An electron in a tetragonal nanocrystal with 28 facets

In nm, the crystal is cut out by x + y ≤ 6, 2x + z ≤ 13, x + 2z ≤ 11 and x + y + 2z ≤ 12, with their images under all sign changes and the exchange of x and y. Bound the lowest eigenvalue λ of the continuum −∇² with hard walls, and the confinement energy 38.1λ/m meV for an effective mass of m = 0.25 electron masses.

Bounds are rounded outwards (lower ones down, upper ones up). Gaps, percentages and energies in meV come from the printed bounds.

facet | copies | corners | area | distance from (0, 0, 0) | copies×area/distance
x + y = 6 | 4 | (6, 0, −1), (5, 1, −3), (1, 5, −3), (0, 6, −1), (0, 6, 1), (1, 5, 3), (5, 1, 3), (6, 0, 1) | 32√2 | 3√2 | 128/3
2x + z = 13 | 8 | (6, 0, 1), (5, 1, 3), (5, −1, 3) | √5 | 13√5/5 | 40/13
x + 2z = 11 | 8 | (1, −1, 5), (5, −1, 3), (5, 1, 3), (1, 1, 5), (0, 0, 11/2) | 9√5/2 | 11√5/5 | 180/11
x + y + 2z = 12 | 8 | (1, 1, 5), (5, 1, 3), (1, 5, 3) | 4√6 | 2√6 | 16

The volume is 256 + 104/3 + 132 + 128 = 1652/3, and a ball of that volume has a lower level (Faber–Krahn), so λ ≥ 0.3817. A trial state that is constant on scaled copies of the surface gives λ ≤ π²Σ(area/distance)/(3×volume) ≈ π²×78.107/(3×550.67), at most 0.4667.

The section at height z or −z has the area S = 72 for 0 ≤ z ≤ 1, 71 + 2z − z² for 1 ≤ z ≤ 3, 284 − 96z + 8z² for 3 ≤ z ≤ 5 and 484 − 176z + 16z² for 5 ≤ z ≤ 11/2. By Faber–Krahn in the plane it costs at least V = (2.4048255…)²π/S, so the lowest level of −f″ + Vf is a lower bound. With each slab's least V, integrate −f″ + Vf = 0.358f downwards from f(11/2) = 0:

down to z | largest S | V ≥ | −f′/f
5.25 | 1.000 | 18.1 | 5.38
5 | 4.000 | 4.54 | 2.83
4.75 | 8.500 | 2.13 | 1.94
4.5 | 14.00 | 1.29 | 1.47
4.25 | 20.50 | 0.886 | 1.17
4 | 28.00 | 0.648 | 0.964
3.75 | 36.50 | 0.497 | 0.805
3.5 | 46.00 | 0.394 | 0.678
3.25 | 56.50 | 0.321 | 0.572
3 | 68.00 | 0.267 | 0.480
2.75 | 68.94 | 0.263 | 0.407
2.5 | 69.75 | 0.260 | 0.347
2.25 | 70.44 | 0.257 | 0.296
2 | 71.00 | 0.255 | 0.252
1.75 | 71.44 | 0.254 | 0.212
1.5 | 71.75 | 0.253 | 0.177
1.25 | 71.94 | 0.252 | 0.144
1 | 72.00 | 0.252 | 0.113
0.75 | 72.00 | 0.252 | 0.084
0.5 | 72.00 | 0.252 | 0.056
0.25 | 72.00 | 0.252 | 0.029
0 | 72.00 | 0.252 | 0.0028

With no node and f still growing at the middle, λ ≥ 0.358. Among states even under x → −x, y → −y and z → −z, Liu's Crouzeix–Raviart bound (11720 faces) puts the first two levels above 0.388 and 1.09. Given the second, Lehmann–Goerisch turns each Ritz upper bound into a lower one, here with polynomials on 93 tetrahedra:

degree | functions | lower | upper | gap/upper | time
2 | 126 | 0.4049 | 0.4124 | 1.8% | 20 ms
3 | 420 | 0.40750 | 0.40785 | 0.086% | 50 ms
4 | 992 | 0.407619 | 0.407684 | 0.016% | 0.1 s
6 | 3342 | 0.407645 | 0.407657 | 0.0029% | 0.7 s

With 0.407645 ≤ λ ≤ 0.407657, the energy is 62.1250 to 62.1270 meV, of which Faber–Krahn proves 94% and the slices 88%. The lowest level that is odd under x → −x lies in [0.84109, 0.84127], by the same method, so it is 66.055 to 66.085 meV higher. The lowest level that is odd under z → −z lies in [0.79310, 0.79340], by the same method, so it is 58.741 to 58.790 meV higher.